A one-dimensional cluster A₃B₂ with contact forces

The real line holds three bosons A of mass 4 and two bosons B of mass 5. H = Σpᵢ²/2mᵢ + Σgᵢⱼδ(xᵢ − xⱼ) over ten pairs (ħ = 1), where g(AA) = −2, g(AB) = −3 and g(BB) = 1. Is A₃B₂ stable, and where is the bottom E of its spectrum?

Decimal bounds, including those on the margin of stability, are rounded outwards (lower ones down, upper ones up). Percentages come from the printed bounds.

A pair of reduced mass μ has the cusp exp(−κ|x|), with κ = −μg: κ(AA) = 2 × 2 = 4, κ(AB) = 3 × 20/9 = 20/3 and κ(BB) = −1 × 5/2 = −5/2. So A₂ is bound at −½ × 4 × 2 = −4 and AB is bound at −½ × 20/3 × 3 = −10.

Hall–Post: the internal kinetic energy is the sum of the pairs' relative ones with weights (mᵢ + mⱼ)/22, and each weight divides that pair's energy. Dropping the BB repulsion leaves E ≥ −3 × 4/(4/11) − 6 × 10/(9/22) = −539/3 ≥ −179.6667.

Barta: E is at least the least Hψ/ψ of any positive ψ. The product ψ of the ten cusps cancels every δ, and decays in each gap at the rate a = Σκ of the pairs spanning it. With vᵢ = −∂ᵢ ln ψ/mᵢ, the six orderings up to reflection have
ordering | a | v | Hψ/ψ = −Σ½mv² | probability
AAABB | 64/3, 104/3, 40, 35/2 | −16/3, −10/3, −4/3, 9/2, 7/2 | −512/9 − 200/9 − 32/9 − 405/8 − 245/8 = −1967/12 | 0.1225
AABAB | 64/3, 104/3, 51/2, 35/2 | −16/3, −10/3, 11/6, 2, 7/2 | −512/9 − 200/9 − 605/72 − 8 − 245/8 = −4541/36 | 0.1922
AABBA | 64/3, 104/3, 51/2, 64/3 | −16/3, −10/3, 11/6, 5/6, 16/3 | −512/9 − 200/9 − 605/72 − 125/72 − 512/9 = −5261/36 | 0.1576
ABAAB | 64/3, 51/2, 51/2, 35/2 | −16/3, −5/6, 0, 2, 7/2 | −512/9 − 125/72 − 8 − 245/8 = −389/4 | 0.2613
ABABA | 64/3, 51/2, 51/2, 64/3 | −16/3, −5/6, 0, 5/6, 16/3 | −512/9 − 125/72 − 125/72 − 512/9 = −469/4 | 0.1072
BAAAB | 35/2, 51/2, 51/2, 35/2 | −7/2, −2, 0, 2, 7/2 | −245/8 − 8 − 8 − 245/8 = −309/4 | 0.1592
The least value, in AAABB, proves E ≥ −1967/12 ≥ −163.9167. The probabilities go as 1/Πa, halved for ABABA and BAAAB with no separate mirror image, and averaging with their unrounded values gives E ≤ −117.6347.

The v need not be a gradient. Squaring ∂ᵢ + mᵢvᵢ proves E ≥ −max Σ½mv² whenever the separation speeds of two neighbours, before and after their exchange, add up to at least −2g: 4 for AA, 6 for AB and −2 for BB. The optimum rounds to this, with v reversed and negated in mirror images.
ordering | v | Σ½mv²
AAABB | −4.8, −2.8, −0.8, 3.87, 2.87 | 121.0745
AABAB | −5.1, −3.1, 0.87, 2.2, 3.92 | 121.22825
AABBA | −4.9, −2.9, 1.65, 0.65, 4.93 | 121.3123
ABAAB | −5.31, −1.9, 0.13, 2.13, 4.32 | 121.1808
ABABA | −5.26, −1.45, 0, 1.45, 5.26 | 121.1829
BAAAB | −4.59, −2, 0, 2, 4.59 | 121.3405
In ABAAB, for instance, AB has 3.41 + 2.59 = 6 with BAAAB, BA has 2.03 + 3.97 = 6 with AABAB, AA has 2 × 2 = 4 and AB has 2.19 + 3.81 = 6 with ABABA. Hence E ≥ −121.3405.

For an upper bound, let the rate in a gap depend freely on the two groups that it separates: a = 20.7 for A–A₂B₂, 19.6 for B–A₃B, 33.2 for A₂–AB₂, 27.6 for AB–A₂B and 37.7 for B₂–A₃.
ordering | probability | v | Σ½mv² | contacts Σga
AAABB | 0.1439 | −5.175, −3.125, −1.125, 3.62, 3.92 | 146.8 | −41.4 − 66.4 − 113.1 + 19.6 = −201.3
AABAB | 0.1966 | −5.175, −3.125, 1.12, 2, 3.92 | 122.6 | −41.4 − 99.6 − 82.8 − 58.8 = −282.6
AABBA | 0.1861 | −5.175, −3.125, 1.12, 1.38, 5.175 | 134.6 | −41.4 − 99.6 + 27.6 − 62.1 = −175.5
ABAAB | 0.2365 | −5.175, −1.38, 0, 2, 3.92 | 104.7 | −62.1 − 82.8 − 55.2 − 58.8 = −258.9
ABABA | 0.1120 | −5.175, −1.38, 0, 1.38, 5.175 | 116.6 | −62.1 − 82.8 − 82.8 − 62.1 = −289.8
BAAAB | 0.1249 | −3.92, −2, 0, 2, 3.92 | 92.83 | −58.8 − 55.2 − 55.2 − 58.8 = −228
The unrounded entries give E ≤ −119.6366, and sums of 3, 8 and 24 such functions, with identical particles told apart and then symmetrized, give −120.0562, −120.2585 and −120.3060 (7.4 s).

Against E ≤ −120.3060, relative gaps are 49% for Hall–Post, 36% for Barta and 0.76% for the unrounded v, whose bound is −121.2148 (20 ms). Dropping the BB repulsion lowers that to −129.018. Uncertified, the optimum's multipliers (and the trial state) give probability 0.216 (0.231) to ABAAB, 0.202 (0.205) to AABAB and 0.201 (0.186) to AABBA, the trial state's three likeliest orderings, while ⟨δ⟩ is 9.74 (9.71) for AA, 10.61 (10.56) for AB and 7.06 (7.62) for BB.

The same bound on the fragments gives thresholds of at least −67.6460 for B + A₃B, at least −58.3979 for A + A₂B₂, at least −41.2197 for AB + A₂B, at least −23.1713 for A₂ + AB₂ and −16 for B₂ + A₃. So A₃B₂ is stable, by at least 52.6600, or about 44% of |E|.